A Delsarte–Yudin test of the axes through a regular simplex with 20 vertices as a ground state of exp(−2r²) on ℝP¹⁸

N = 20 undirected axes in ℝ¹⁹ act as classical particles. Two at an angle θ have the distance r = sin θ. The energy E sums exp(−2r²) over all 190 pairs, and E₀ is its minimum. The candidate is the axes through the vectors in ℝ²⁰ with 1 entry 19 and 19 entries −1, normalized, in the hyperplane of zero sum.

Bounds are rounded outwards (lower ones down, upper ones up).

Each has squared length 380. Moving j of the positive entries, in C(1, j) C(19, j) ways, lowers the dot product by 400j, so the inner product of the unit vectors is 1 − (20/19)j. For axes these inner products are squared.

With t = cos²θ, a pair has f(t) = exp(2t − 2). The zonal polynomials of ℝP¹⁸ are P₁ = (19t − 1)/18, P₂ = (161t² − 42t + 1)/120, P₃ = (1035t³ − 575t² + 69t − 1)/528, … Decimals are calculated from unrounded values, and then rounded.
t | partners n | f | P₁ | P₂ | P₃
1/361 | 19 | 0.13608714 | −1/19 | 961/130321 | −0.0015403
So E/N = ½ Σ n f = 1.292828. The candidate's structure factors S_k = 1 + Σ n P_k are S₁ = 0, S₂ = 7820/6859, S₃ = 0.97074, so it's a 1-design. Any configuration's S_k are sums of squares, and for h = Σ c_k P_k,
2E/N = 20c₀ − h(1) + Σ n (f − h) + Σ_(k≥1) c_k S_k.
A bound needs h ≤ f and c₁, c₂, … ≥ 0.

Equality needs h to touch f at the candidate's value of t, tangentially. That takes degree 1, which the design's strength covers. At t = 1/361, f = 0.13608714 and f′ = 0.27217429, so the tangent is h = 0.14965816 + 0.25784933 P₁. The slack f − h = (t − 1/361)² f⁽²⁾(ξ)/2 is nonnegative, like every derivative of f.

Hence E₀/N ≥ (20c₀ − h(1))/2 ≈ (20 × 0.14965816 − 0.40750749)/2. Both slack sums vanish exactly on the candidate, so it is a ground state, and 1.292827 ≤ E₀/N ≤ 1.292828. Newton's products have no negative coefficient on P₁, P₂, …, so the proof works for every f with nonnegative derivatives: the candidate is universally optimal in Cohn and Kumar's sense.